Four strictly correlated electrons in a dot of 15 squares

In the continuous plane, the density ρ is constant on unit squares, listed with their lowest corners: A (0,0) 0.1, B (1,0) 0.3, C (2,0) 0.3, D (3,0) 0.1, E (0,1) 0.2, F (1,1) 0.5, G (2,1) 0.5, H (3,1) 0.2, J (0,2) 0.2, K (1,2) 0.5, L (2,2) 0.5, M (3,2) 0.2, P (4,2) 0.1, Q (0,3) 0.1, R (1,3) 0.2. Pairs at distance d repel with w = 1/d. V is the least mean repulsion of any plan, a joint distribution of the 4 positions with density ρ.

Bounds on V are rounded outwards (lower ones down, upper ones up). Gaps come from the printed numbers.

With ∫rρ = (8, 7.3) and ∫r²ρ ≈ 36.87, the mean d² of a pair is at most (2/3)(36.87 − 117.29/4) ≈ 5.03, which would need a fixed centre of mass. As w is falling and convex in d², V ≥ 2.675.

A plan on cell centres becomes a continuous one, with the same distances, when all particles slide together across their cells. This one gives V ≤ 3.349:
probability | cells | d² | repulsion, rounded
0.1 | AGKM | 5, 5, 13, 2, 2, 4 | 0.447 + 0.447 + 0.277 + 0.707 + 0.707 + 0.500 = 3.085
0.1 | BEGK | 2, 2, 4, 4, 2, 2 | 0.707 + 0.707 + 0.500 + 0.500 + 0.707 + 0.707 = 3.828
0.1 | BGKM | 2, 4, 8, 2, 2, 4 | 0.707 + 0.500 + 0.354 + 0.707 + 0.707 + 0.500 = 3.475
0.1 | BGKP | 2, 4, 13, 2, 5, 9 | 0.707 + 0.500 + 0.277 + 0.707 + 0.447 + 0.333 = 2.971
0.1 | CFLQ | 2, 4, 13, 2, 5, 5 | 0.707 + 0.500 + 0.277 + 0.707 + 0.447 + 0.447 = 3.085
0.2 | CFLR | 2, 4, 10, 2, 4, 2 | 0.707 + 0.500 + 0.316 + 0.707 + 0.500 + 0.707 = 3.437
0.1 | DEGK | 10, 2, 8, 4, 2, 2 | 0.316 + 0.707 + 0.354 + 0.500 + 0.707 + 0.707 = 3.291
0.2 | FHJL | 4, 2, 2, 10, 2, 4 | 0.500 + 0.707 + 0.707 + 0.316 + 0.707 + 0.500 = 3.437

For a lower bound, take any plan and round each coordinate up or down at random, independently and without bias, to a mesh of spacing h. That adds a variance of h²/6 on average, so if w″ ≤ κ the repulsion rises by at most κh²/6 for each pair and axis, or 2κh² in all. Lowering 1/d to (3c² − d²)/(2c³) for d < c makes κ = 2/c³. Whatever the plan, each cell's weight goes equally to its corners, giving node occupations m. So for any potential u on the nodes, the rounded plan costs at least the mesh bound, Σmu + min(repulsion − Σu), minimized over all their configurations. For h = 1 and c = 2.1, with an optimal u rounded:
y = 0, x = 0, 1, 2, 3, 4: m = 0.025, 0.1, 0.15, 0.1, 0.025; u = 0.139, 0.369, 0.483, 0.361, 0.128
y = 1, x = 0, 1, 2, 3, 4: m = 0.075, 0.275, 0.4, 0.275, 0.075; u = 0.332, 0.705, 0.859, 0.714, 0.341
y = 2, x = 0, 1, 2, 3, 4, 5: m = 0.1, 0.35, 0.5, 0.35, 0.125, 0.025; u = 0.435, 0.819, 0.993, 0.794, 0.41, 0.058
y = 3, x = 0, 1, 2, 3, 4, 5: m = 0.075, 0.25, 0.3, 0.175, 0.075, 0.025; u = 0.282, 0.606, 0.723, 0.564, 0.24, 0
y = 4, x = 0, 1, 2: m = 0.025, 0.075, 0.05; u = 0.082, 0.269, 0.333
Rounded down, Σmu is 2.6388 and the minimum is 0.0851, with particles at (2, 1), (2, 1), (0, 3) and (3, 3).

Finer meshes, with upper bounds from sliding plans across cells of side h (the best of which stands for V in gap/V), give
h | nodes | c | mesh bound | 2κh², rounded up | V ≥ | V ≤ | gap/V | time
1 | 25 | 2.1 | 2.723 | 0.432 | 2.291 | 3.349 | 34% | 0.04 s
1/2 | 79 | 1.8 | 2.935 | 0.172 | 2.763 | 3.149 | 12% | 1 s

Averages over the finest plan (uncertified):
one electron in | the others' centre | nearest neighbour
A, around (0.5, 0.5) | (2.3, 2.1) | 2.0
B, around (1.5, 0.5) | (2.2, 2.3) | 1.6
C, around (2.5, 0.5) | (1.7, 2.3) | 1.6
D, around (3.5, 0.5) | (1.7, 2.1) | 1.9
E, around (0.5, 1.5) | (2.5, 1.9) | 1.6
F, around (1.5, 1.5) | (2.1, 2.0) | 1.4
G, around (2.5, 1.5) | (1.9, 1.9) | 1.4
H, around (3.5, 1.5) | (1.5, 2.0) | 1.6
J, around (0.5, 2.5) | (2.5, 1.6) | 1.6
K, around (1.5, 2.5) | (2.2, 1.5) | 1.5
L, around (2.5, 2.5) | (1.8, 1.6) | 1.5
M, around (3.5, 2.5) | (1.5, 1.6) | 1.7
P, around (4.5, 2.5) | (1.7, 1.8) | 2.3
Q, around (0.5, 3.5) | (2.2, 1.5) | 2.0
R, around (1.5, 3.5) | (2.1, 1.3) | 1.8